Ground-state bootstrap of a soft mode with two components

On the whole of ℝ², with ħ = 1, H = ½(p_x² + p_y²) + V and
  V = 2(x² + y²) + 0.5(x² + y²)² + 0.25x²y².
Bound the ground energy E₀ on both sides.

Bounds, including derived ones, are rounded outwards (lower ones down, upper ones up). Widths and growth factors come from the printed numbers, and keep two significant digits.

Expanded, V = 0.5x⁴ + 1.25x²y² + 0.5y⁴ + 2x² + 2y². The ground state is invariant under y → −y, x → −x and (x, y) → (y, x). The partial derivatives of V are
  V_x = 2x³ + 2.5xy² + 4x
  V_y = 2.5x²y + 2y³ + 4y
Stationarity, ⟨[H, O]⟩ = 0, gives
  O = xp_x: ⟨p_x²⟩ = 2⟨x⁴⟩ + 2.5⟨x²y²⟩ + 4⟨x²⟩
So E₀ = ⟨ε⟩, with ε = 1.5x⁴ + 3.75x²y² + 1.5y⁴ + 4x² + 4y².

Every state has ⟨O†O⟩ ≥ 0, and the ground state also has ⟨O†[H, O]⟩ ≥ 0, as O cannot lower its energy. For O = ∂_x + W, with a polynomial W, these are ⟨P⟩ ≥ 0 and ⟨N⟩ ≥ 0, where
  P = xV_x + W² − W_x, N = ½V_xx − 2WV_x + 0.5|∇W|², and likewise in the other variables.

From below:
  O = ∂_x + 2.2x: P₁ = 2x⁴ + 2.5x²y² + 8.84x² − 2.2
  O = ∂_y + 2.2y: P₂ = 2.5x²y² + 2y⁴ + 8.84y² − 2.2
  ε − 0.5P₁ − 0.5P₂ = 0.5x⁴ + 1.25x²y² + 0.5y⁴ − 0.42x² − 0.42y² + 2.2
This equals 2.108 + 0.26x²y² + vᵀGv, where the positive pivots of G's Gaussian elimination show that it is a sum of squares:
  v = (y², x², 1), G = [0.5, 0.495, −0.21; 0.495, 0.5, −0.21; −0.21, −0.21, 0.092], pivots ≈ 0.50, 0.010, 0.0034
Hence E₀ ≥ 2.108.

From above:
  O = ∂_x + 2.5x: N₃ = −10x⁴ − 12.5x²y² − 17x² + 1.25y² + 5.125
  O = ∂_y + 2.5y: N₄ = −12.5x²y² − 10y⁴ + 1.25x² − 17y² + 5.125
  −ε − 0.21N₃ − 0.21N₄ = 0.6x⁴ + 1.5x²y² + 0.6y⁴ − 0.6925x² − 0.6925y² − 2.1525
This equals −2.36 + 0.32x²y² + vᵀGv:
  v = (y², x², 1), G = [0.6, 0.59, −0.34625; 0.59, 0.6, −0.34625; −0.34625, −0.34625, 0.2075], pivots ≈ 0.60, 0.020, 0.0060
Hence E₀ ≤ 2.36.

From below:
  O = ∂_x + 2.1x + 0.29x³ + 0.36xy²: P₅ = 0.0841x⁶ + 0.2088x⁴y² + 0.1296x²y⁴ + 3.218x⁴ + 4.012x²y² + 7.54x² − 0.36y² − 2.1
  O = ∂_x + 2.1x + 0.29x³ + 0.35xy²: N₆ = −1.16x⁶ − 2.85x⁴y² − 1.75x²y⁴ − 10.34155x⁴ − 12.7505x²y² + 0.06125y⁴ − 11.973x² + 1.985y² + 4.205
  O = ∂_y + 2.1y + 0.36x²y + 0.29y³: P₇ = 0.1296x⁴y² + 0.2088x²y⁴ + 0.0841y⁶ + 4.012x²y² + 3.218y⁴ − 0.36x² + 7.54y² − 2.1
  O = ∂_y + 2.1y + 0.35x²y + 0.29y³: N₈ = −1.75x⁴y² − 2.85x²y⁴ − 1.16y⁶ + 0.06125x⁴ − 12.7505x²y² − 10.34155y⁴ + 1.985x² − 11.973y² + 4.205
  ε − 0.625P₅ − 0.0493N₆ − 0.625P₇ − 0.0493N₈ = 0.0046255x⁶ + 0.01528x⁴y² + 0.01528x²y⁴ + 0.0046255y⁶ − 0.00443121x⁴ − 0.0078007x²y² − 0.00443121y⁴ + 0.0049084x² + 0.0049084y² + 2.210387
This equals 2.210387 + Σ vᵀGv:
  v = (x³, x), G = [0.0046255, −0.002215605; −0.002215605, 0.0049084], pivots ≈ 0.0046, 0.0038
  v = (y³, x²y, y), G = [0.0046255, 0.00764, −0.002215605; 0.00764, 0.01528, −0.00390035; −0.002215605, −0.00390035, 0.0049084], pivots ≈ 0.0046, 0.0027, 0.0038
Hence E₀ ≥ 2.210387.

Give weight 1 to x and y and weight 2 to each momentum. Both conditions, for all O up to a total weight, and stationarity, for products of two such O, form a semidefinite program in the moments. Its least and greatest ⟨H⟩ bound E₀, and its duals are checked exactly. The width between the bounds is relative to the zero-point energy, E₀ − min V ≈ 2.21.

constraints | free moments | lower | upper | width | seconds
⟨V⟩ with position moments only | 3 | 0 | none | — | 0.02
weight 2, without ⟨O†[H, O]⟩ ≥ 0 | 3 | 2.11 | none | — | 0.02
weight 2 (8 operators) | 3 | 2.11 | 2.35 | 0.11 | 0.03
weight 3 (16 operators) | 6 | 2.21453 | 2.2192 | 0.0021 | 0.05
weight 4 (30 operators) | 10 | 2.21470621 | 2.214723 | 7.6×10⁻⁶ | 0.08
weight 5 (50 operators) | 15 | 2.21470649 | 2.21470650 | 4.5×10⁻⁹ | 0.2

Trial states give E₀ ≤ 2.2158 (Hartree product) and E₀ ≤ 2.21470650 (44 oscillator states a variable). The bootstrap's upper bound passes the first at weight 4.

With constraints left out at weight 3, each bound's distance from the opposite end of the best interval, [2.21470649, 2.21470650], grows by the factor in brackets:

restriction | lower | upper
momenta appear in no product | 2.2135 (×6.8) | 2.35 (×30)
no O above weight 2 mixes variables | 2.201 (×78) | 2.237 (×5.0)
⟨O†O⟩ only without momenta | 1.17 (×5900) | 2.35 (×30)
⟨O†[H, O]⟩ ≥ 0 only to weight 2, stationarity kept | 2.11 (×590) | 2.35 (×30)
⟨O†O⟩ only to weight 2 | 2.11 (×590) | 2.35 (×30)

The same constraints bound other means. The further columns are uncertified.

mean of | certified at weight 3 | a loose optimum at weight 2, without ⟨O†[H, O]⟩ ≥ 0 | Hartree product state
x² | [0.2081, 0.2094] | 0.23 | 0.21
x²y² | [0.0416, 0.0434] | 0 within 10⁻⁴ | 0.044
x⁴ | [0.1271, 0.1311] | 0.10 | 0.13
p_x² | [1.1972, 1.2012] | 1.11 | 1.20

The covariance of x² and y² is in [−0.0023, 0.0001], which leaves its sign open. O = x − 0.04x³ − 0.05xy² has zero mean, ⟨O[H, O]⟩ ≤ 0.4662 and ⟨O²⟩ ≥ 0.1936, so E₁ − E₀ ≤ 2.409 (diagonalization gives 2.387). The variance of x is at least 0.208, so the dipole sum rule makes its polarizability at least 4 × 0.208² ≥ 0.173.